Band bottom of a hexagonal array of quantum dots with plane group p3

A particle in the infinite continuum has H = −∇²/(4π²) + V. The cell is spanned by two unit vectors 120° apart. With centres in fractional coordinates, V = −25 in discs of radius 0.12 centred at (0.3, 0.1), (0.8, 0.7) and (0.9, 0.2); V = −25 in discs of radius 0.09 centred at (0.15, 0.65), (0.35, 1/2) and (1/2, 0.85); and V = 0 elsewhere. Bound its least energy E₀.

Bounds are rounded outwards (lower ones down, upper ones up), and each term in a sum's upper bound is rounded up. Percentage widths come from the printed numbers.

The discs fill f = 3×π×0.12²/(√3/2) ≈ 0.15671 and 3×π×0.09²/(√3/2) ≈ 0.088151 of the cell. So ⟨V⟩ ≈ −6.122, its variance is σ² ≈ 115.57, and −25 ≤ E₀ ≤ −6.12. Wave vectors are listed in the reciprocal basis, so exp(2πi G·r) is periodic for integers G = (h, j), and |G|² = (4/3)[h² + hj + j²]. The ground state is periodic, and every wave but the constant has kinetic energy t = |G|² ≥ 4/3. Temple's bound fails, since 4/3 − 25 doesn't exceed ⟨V⟩. Capping all those t at 4/3 lowers H to 4/3 + V minus 4/3 times the projector on the constant. So E is a lower bound if 4/3 + V − E is positive, with harmonic mean at least 4/3. At E = −24.01 that mean is 1/(0.15671/(4/3 − 0.99) + 0.088151/(4/3 − 0.99) + 0.755139/(4/3 + 24.01)) ≈ 1.346.

The Fourier coefficients are V(G) = Σ V f F S, where F = 2J₁(x)/x at x = 2π|G| × radius, and S is the mean of exp(−2πi G·r) over the centres. Let w sum |V(G)|² over a set of equivalent G, so that by Parseval the w total σ². Off the constant, H ≥ t − 25, so by the Schur complement any E below −71/3 with Σ w/(t − 25 − E) ≤ ⟨V⟩ − E is a lower bound. Try E = −24.15, with F and w calculated from unrounded values:

G | count | t | x | F | S | w | w/(t − 0.85) ≤
(1, 0) | 6 | 4/3 | 0.87, 0.65 | 0.908, 0.948 | 0.270 + 0.196i, −0.333 − 0.539i | 1.522 | 3.149
(1, 1) | 6 | 4 | 1.51, 1.13 | 0.741, 0.848 | −0.333 − 0.392i, 0.103 + 0.317i | 5.396 | 1.714
(2, 0) | 6 | 16/3 | 1.74, 1.31 | 0.666, 0.801 | −0.436 + 0.709i, 0.127 | 25.533 | 5.696
(1, 2) | 6 | 28/3 | 2.30, 1.73 | 0.468, 0.671 | −0.333 − 0.634i, −0.410 − 0.690i | 37.463 | 4.417
(2, 1) | 6 | 28/3 | 2.30, 1.73 | 0.468, 0.671 | 0.127, 0.616 + 0.056i | 7.8897 | 0.931
(3, 0) | 6 | 12 | 2.61, 1.96 | 0.358, 0.591 | −0.103 + 0.317i, −0.333 − 0.206i | 2.196 | 0.197
(2, 2) | 6 | 16 | 3.02, 2.26 | 0.221, 0.483 | 0.539, −0.476 + 0.830i | 4.695 | 0.310
(1, 3) | 6 | 52/3 | 3.14, 2.35 | 0.182, 0.450 | −0.333 + 0.392i, 0.783 − 0.029i | 2.115 | 0.129
(3, 1) | 6 | 52/3 | 3.14, 2.35 | 0.182, 0.450 | 0.873, −0.243 − 0.363i | 1.646 | 0.100

The remaining 27.1, or 23% of σ², has t ≥ 64/3 and adds at most 1.324. The total, 17.967, is under ⟨V⟩ − E ≥ 18.028, so E₀ ≥ −24.15, which is worse than −24.01.

Now keep all waves below t = Λ, and write [g] for a function's matrix in them. Schur's bound subtracts ([V²] − [V]²)/(Λ − 25 − E) from [V]. Capping the kinetic energy at Λ replaces [V] by [1/(Λ + V − E)]⁻¹ − Λ + E, since a positive g is at least [1/g]⁻¹. Either way, E is a lower bound if t plus that matrix has no eigenvalue below E.

waves | Λ | Ritz (upper) | Schur | capped | width/(⟨V⟩ − E₀) | time
1 | 4/3 | −6.12 | −28.77 | −24.01 | 141% | 5 ms
7 | 4 | −7.63 | −28.05 | −22.15 | 115% | 6 ms
19 | 28/3 | −14.74 | −26.45 | −20.26 | 44% | 7 ms
73 | 28 | −18.58 | −19.65 | −19.15 | 4.5% | 21 ms
199 | 76 | −18.72 | −18.91 | −18.88 | 1.3% | 0.1 s
595 | 676/3 | −18.766 | −18.800 | −18.798 | 0.25% | 2.2 s

So −18.798 ≤ E₀ ≤ −18.766. From 73 waves on, the width falls about as Λ^−1.4. The Ritz state has kinetic energy 4.7, and 94% and 0.0031% of its weight in the two sets of discs, which fill 16% and 8.8%.

Second-order perturbation theory has Σw/t ≈ 1.1415 + 1.3490 + 4.7874 + 4.0139 + 0.8453 + 0.1830 + 0.2934 + 0.1220 + 0.0950, plus at most 1.271. Its energy, in [−20.23, −18.95], is provably too low.

At other strengths:

V scaled by | ⟨V⟩ | capped, one wave | E₀ from 199 waves
−1 | 6.12 | 0.31 | [1.472, 1.503]
0.25 | −1.53 | −5.31 | [−2.632, −2.614]
1 | −6.12 | −24.01 | [−18.88, −18.72]
4 | −24.49 | −99.00 | [−92.47, −91.81]